Moment hierarchy for the mixed-spin (1/2, 2) Heisenberg model on a 1/8-depleted body-centred cubic lattice, J = (1, 0.5, 0.5)

Spins 1/2 (A and C sites) and 2 (B sites) sit on an infinite body-centred cubic lattice with 1/8 of its sites removed. Its 3D cell has seven sites (A1, A2, B, C1 to C4), and C2(0,−1,0) is C2 shifted by (0,−1,0) cells. Each cell's 24 bonds form three symmetry classes:
class 1, J₁ = 1: A1–C2, A1–C2(0,−1,0), A1–C4, A1–C4(1,0,0), A2–C1, A2–C1(0,1,0), A2–C3, A2–C3(−1,0,0) (making sheets)
class 2, J₂ = 0.5: A1–C1, A1–C1(1,0,0), A1–C3, A1–C3(0,−1,0), A2–C2, A2–C2(−1,0,0), A2–C4, A2–C4(0,1,0) (making sheets)
class 3, J₃ = 0.5: B–C1(0,1,1), B–C1(1,1,1), B–C2, B–C2(−1,0,0), B–C3(0,0,1), B–C3(0,1,1), B–C4, B–C4(0,1,0) (making sheets)
H = Σ J Sᵢ·Sⱼ counts each bond once, with ħ = 1. Bound the ground-state energy per site, e.

Bounds and proved ranges are rounded outwards (lower ends down, upper ends up). Gaps and percentages come from the printed numbers.

Let c₁, c₂, c₃ be the means of ⟨S·S⟩ over each class. Then e = (8/7)c₁ + (4/7)c₂ + (4/7)c₃. Squares give a first bound. Their four-spin terms cancel by S×S = iS, and an unbonded pair is given its extreme S·S.
Let S be A1's spin, and L₁ the sum over C2, C2(0,−1,0), C4, C4(1,0,0) and L₂ the sum over C1, C1(1,0,0), C3, C3(0,−1,0). For U = −3.91 S − 0.5 L₁ − 0.26 L₂ + iS×(L₁ + 0.53 L₂) and V = 1.96 + S·(L₁ + 0.53 L₂),
  0 ≤ U†·U + V² = 15.307675 + 13.65 S·L₁ + 7.6989 S·L₂ + L₁² + 1.055 L₁·L₂ + 0.278275 L₂².
On average S·L₁ = 4c₁, S·L₂ = 4c₂, L₁² ≤ 6, L₁·L₂ ≤ 4 and L₂² ≤ 6, so 54.6 c₁ + 30.7956 c₂ ≥ −27.197325.
Let S be C1's spin, and L₁ the sum over A2, A2(0,−1,0), L₂ the sum over A1, A1(−1,0,0) and L₃ the sum over B(0,−1,−1), B(−1,−1,−1). For U = −4.36 S − 0.5 L₁ − 0.23 L₂ − 0.28 L₃ + iS×(L₁ + 0.46 L₂ + 0.56 L₃) and V = 2.18 + S·(L₁ + 0.46 L₂ + 0.56 L₃),
  0 ≤ U†·U + V² = 19.0096 + 15.44 S·L₁ + 7.5992 S·L₂ + 9.1392 S·L₃ + L₁² + 0.92 L₁·L₂ + 1.12 L₁·L₃ + 0.2116 L₂² + 0.5152 L₂·L₃ + 0.3136 L₃².
On average S·L₁ = 2c₁, S·L₂ = 2c₂, S·L₃ = 2c₃, L₁² ≤ 2, L₁·L₂ ≤ 1, L₁·L₃ ≤ 4, L₂² ≤ 2, L₂·L₃ ≤ 4 and L₃² ≤ 20, so 30.88 c₁ + 15.1984 c₂ + 18.2784 c₃ ≥ −35.1656.
Multiplying by 0.00325 and 0.03126 and adding gives e ≥ −1.18767 + R, with the remainder R = 0.0001 c₁ − 0.00376 c₂ + 0.00005 c₃ (rounded away from zero). Since c₁ ≥ −3/4, c₂ ≤ 1/4 and c₃ ≥ −3/2, R ≥ −0.00109. So e ≥ −1.1888.

Any state bounds e from above. These repeat a unit along the given cell vectors, perhaps with commuting or disjoint gates on top, so that interval arithmetic can evaluate them on the infinite lattice.
optimized unit | repeated by | e ≤
seven unentangled spins | (1,0,0) (0,1,0) (0,0,1) | −1 + 10⁻⁶
seven spins with 24 commuting gates exp(−iθSᶻSᶻ), one a bond, in local axes | (1,0,0) (0,1,0) (0,0,1) | −1.1133
one 11-site and one 10-site cluster | (1,0,0) (1,−1,1) (0,2,1) | −1.0646
one 11-site and one 10-site cluster joined by two 4-site, three 3-site and two 2-site gates | (1,0,0) (1,−1,1) (0,2,1) | −1.0945

The matrix ⟨P†Q⟩ over any list of operators is positive semidefinite in every state. A ground state averaged over symmetries keeps its energy, so entries can be equated under translations and 16 point operations, and many vanish or coincide by spin symmetries and time reversal. Optimizing over the remaining entries, or moments, is a semidefinite program, whose dual certificate is verified in interval arithmetic. Lists are centred on A1, B and C1, with 1 included, and reach is the sum of an operator's sites' distances from the centre, in bonds. For example, with A1, C2, C1 as sites 0 to 2, the matrix's real part, summed over components, includes
P \ Q | S₀ | S₁ | S₂ | iS₀×S₁ | iS₀×S₂
S₀ | 3/4 | c₁ | c₂ | −c₁ | −c₂
S₁ | c₁ | 3/4 | ⟨S₁·S₂⟩ | c₁ | 0
S₂ | c₂ | ⟨S₁·S₂⟩ | 3/4 | 0 | c₂
iS₀×S₁ | −c₁ | c₁ | 0 | 3/8 − (1/2)c₁ | (1/2)⟨S₁·S₂⟩
iS₀×S₂ | −c₂ | 0 | c₂ | (1/2)⟨S₁·S₂⟩ | 3/8 − (1/2)c₂

rung | operators added (how many at each centre) | moments | e ≥ | relative gap to −1.1133 | uncertified c₁, c₂, c₃ | seconds
1 | Sᵢ to reach 1 (9+9+7) | 18 | −2.4980 | 124% | −0.750, −0.750, −2.121 | <0.1
2 | Sᵢ to reach 2 (26+31+31) | 71 | −2.4979 | 124% | −0.750, −0.750, −2.121 | <0.1
3 | Sᵢ·Sⱼ on bonds to reach 3 (48+48+48) | 276 | −1.5342 | 38% | −0.468, −0.456, −1.292 | 0.1
4 | Sᵢ×Sⱼ on bonds to reach 1 (8+8+6) | 276 | −1.2085 | 8.6% | −0.327, −0.277, −1.184 | 0.2
5 | rank-2 SᵢSⱼ on bonds to reach 1 (8+8+6) | 276 | −1.2085 | 8.6% | −0.327, −0.277, −1.184 | 0.2
6 | products of spins two steps apart to reach 2 (135+150+117) | 1354 | −1.1618 | 4.4% | −0.318, −0.264, −1.133 | 2
7 | three-spin products to reach 2 (112+112+60) | 1391 | −1.1600 | 4.2% | −0.319, −0.265, −1.128 | 3
8 | Sᵢ to reach 3 (78+87+71); Sᵢ×Sⱼ on bonds to reach 3 (48+48+48); rank-2 SᵢSⱼ on bonds to reach 3 (48+48+48) | 3174 | −1.1422 | 2.6% | −0.312, −0.258, −1.117 | 23
Rank 2 is the symmetric traceless part of the tensor product, and pairs two steps apart get all three products. Three-spin products live on connected triples, as Sᵢ(Sⱼ·Sₖ) and Sᵢ·(Sⱼ×Sₖ). The levels of a four-arm star require 2c₁ + 2c₃ ≥ −3, but rungs 1, 2, 3, 4 and 5 have −5.742, −5.742, −3.520, −3.022 and −3.022. Rung 6 has −2.902.

Starting from rung 7's −1.1600, each group of operators is either dropped or extended by one shell, and the extensions' gains were used to choose rung 8:
operators | e ≥ if dropped | next reach (how many) | moments | e ≥ if extended
Sᵢ | −1.1656 | 3 (78+87+71) | 2604 | −1.1453
Sᵢ·Sⱼ on bonds | −1.1604 | 5 (144+184+150) | 2970 | −1.1594
Sᵢ×Sⱼ on bonds | −1.1641 | 3 (48+48+48) | 2453 | −1.1466
rank-2 SᵢSⱼ on bonds | −1.1600 | 3 (48+48+48) | 2453 | −1.1600
products of spins two steps apart | −1.1775 | not run | – | –
three-spin products | −1.1618 | 3 (272+272+228) | 3057 | −1.1461
Dropping products of spins two steps apart costs most, 0.0175 or 37% of that rung's gap. Of the extensions that were run, that of Sᵢ gains most, 0.0147 or 31% of that rung's gap. Adding Sᵢ·Sⱼ on bonds gained 0.9637 at first, but only 0.0004 of that is lost by dropping them now.

Rung 8 raises the −1.1888 worked out above to −1.1422, with a separate certificate that isn't printed. So −1.1422 ≤ e ≤ −1.1133, which is 0.1133 to 0.1422 below the unentangled state's −1. Quantum Monte Carlo on 1008 sites at temperature 1/20 gives an uncertified −1.1281 ± 0.0002, 49% of the way from the lower bound to the upper. Minimizing and maximizing a mean under rung 7 and e ≤ −1.1133 bounds it too.
symmetry-averaged mean | rung 8, uncertified | best trial state | proved range
c₁ | −0.312 | −0.303 | −0.361 to −0.242
c₂ | −0.258 | −0.255 | −0.333 to −0.149
c₃ | −1.117 | −1.088 | −1.187 to −1.000
S·S on A1–A2 (2 steps) | 0.229 | not run | ≥ 0.087
S·S on A1–B(0,−1,−1) (2 steps) | 0.924 | not run | ≥ 0.454
S·S on A1–C1(0,1,0) (3 steps) | −0.217 | not run | −0.347 to −0.003
S·S on A1–C2(1,0,0) (3 steps) | −0.221 | not run | not run
S·S on A1–A1(1,1,0) (4 steps) | 0.229 | not run | not run

At other values of J₃, rung 7 and a state with commuting gates, its repeating unit and angles chosen afresh for each row, give these bounds, beside the rung's uncertified means:
J₃ | e ≥ | e ≤ | relative gap | c₁ | c₂ | c₃ | S·S on A1–A2
−0.1 | −0.6433 | −0.6235 | 3.2% | −0.34 | −0.27 | 0.90 | 0.22
0.1 | −0.6579 | −0.6283 | 4.7% | −0.34 | −0.27 | −1.04 | 0.22
0.3 | −0.9045 | −0.8669 | 4.3% | −0.33 | −0.27 | −1.10 | 0.22
0.7 | −1.4193 | −1.3634 | 4.1% | −0.31 | −0.26 | −1.14 | 0.24
0.9 | −1.6807 | −1.6156 | 4.0% | −0.31 | −0.26 | −1.15 | 0.24
1.3 | −2.2090 | −2.1238 | 4.0% | −0.29 | −0.25 | −1.16 | 0.25